Two strictly correlated electrons in a harmonic dot

In the continuous plane, two electrons have the angle-averaged density ρ of oscillator orbitals of unit length. By radial nodes and angular momentum, the occupations are 1 in (0, 0) and 1 in (0, 3). Pairs at distance d repel with w = exp(−d/5)/d. V is the least mean repulsion of any plan, a joint distribution of the two positions with density ρ.

Bounds on the repulsion are rounded outwards (lower ones down, upper ones up). Gaps come from the printed numbers.

The distance is at most r₁ + r₂, with equality on opposite sides of the centre. Its mean is therefore at most ∫rρ ≈ 1·0.8862 + 1·1.939 ≈ 2.825, and as w is falling and convex, V ≥ w(∫rρ) ≥ 0.201. Convexity also makes it best to match small radii with large ones, since swapping partners brings two distances closer together whenever one pair has both larger radii. With N(r) the mean number within r, the optimal plan has N(r₁) = t and N(r₂) = 2 − t, for t uniform in (0, 1). The two radii meet at r = 1.41.

To bound its energy, cut t into K equal slices. Since w is convex, a pair's mean repulsion in a slice is at least w at its mean distance (Jensen), and at most the chord of w there, drawn across all distances that the positions' ranges allow (w at the least, if they are unbounded). For K = 5, with the chords from unrounded radii:
t | inner radius | outer radius | mean distance | repulsion ≥ | ≤
0 to 0.2 | 0 to 0.472 | 2.36 to ∞ | 0.30784 + 2.6564 | 0.1864 | 0.2650
0.2 to 0.4 | 0.472 to 0.713 | 2.06 to 2.36 | 0.5953 + 2.199 | 0.2046 | 0.2079
0.4 to 0.6 | 0.713 to 0.941 | 1.84 to 2.06 | 0.8264 + 1.946 | 0.2071 | 0.2096
0.6 to 0.8 | 0.941 to 1.17 | 1.62 to 1.84 | 1.0574 + 1.7290 | 0.2055 | 0.2079
0.8 to 1 | 1.17 to 1.41 | 1.41 to 1.62 | 1.291 + 1.516 | 0.2032 | 0.2055

Averaging over the slices, with the last upper bound standing for V in gap/V:
K | V ≥ | V ≤ | gap/V | time
1 | 0.201 | 0.538 | 167% | <0.01 s
2 | 0.201 | 0.285 | 42% | <0.01 s
5 | 0.20136 | 0.21918 | 8.8% | <0.01 s
20 | 0.20153 | 0.20366 | 1.1% | 0.03 s
100 | 0.201567 | 0.201789 | 0.11% | 0.1 s
500 | 0.2015728 | 0.2016003 | 0.014% | 0.6 s

The dual certificate is the Kantorovich potential u, with u′(r) = w′(r + f), where f is the partner's radius, and u(∞) = 0. Then u(r₁) + u(r₂) − w(d) is greatest on the plan, where it equals 0.504, so V = ∫ρu − 0.504. Uncertified values:
r | N(r) | f | w(r + f) | u(r) | u(f)
0.1 | 0.010 | 3.17 | 0.159 | 0.497 | 0.166
0.23 | 0.052 | 2.78 | 0.182 | 0.486 | 0.200
0.4 | 0.148 | 2.46 | 0.197 | 0.468 | 0.233
0.6 | 0.303 | 2.19 | 0.205 | 0.446 | 0.263
0.77 | 0.450 | 2.00 | 0.207 | 0.426 | 0.285
0.94 | 0.599 | 1.836 | 0.207 | 0.406 | 0.304
1.1 | 0.736 | 1.69 | 0.205 | 0.388 | 0.321
1.3 | 0.907 | 1.51 | 0.203 | 0.365 | 0.342
1.5 | 1.085 | 1.31 | 0.203 | 0.343 | 0.364
1.7 | 1.273 | 1.09 | 0.205 | 0.320 | 0.389
2.1 | 1.630 | 0.678 | 0.207 | 0.274 | 0.437
2.5 | 1.868 | 0.377 | 0.196 | 0.229 | 0.471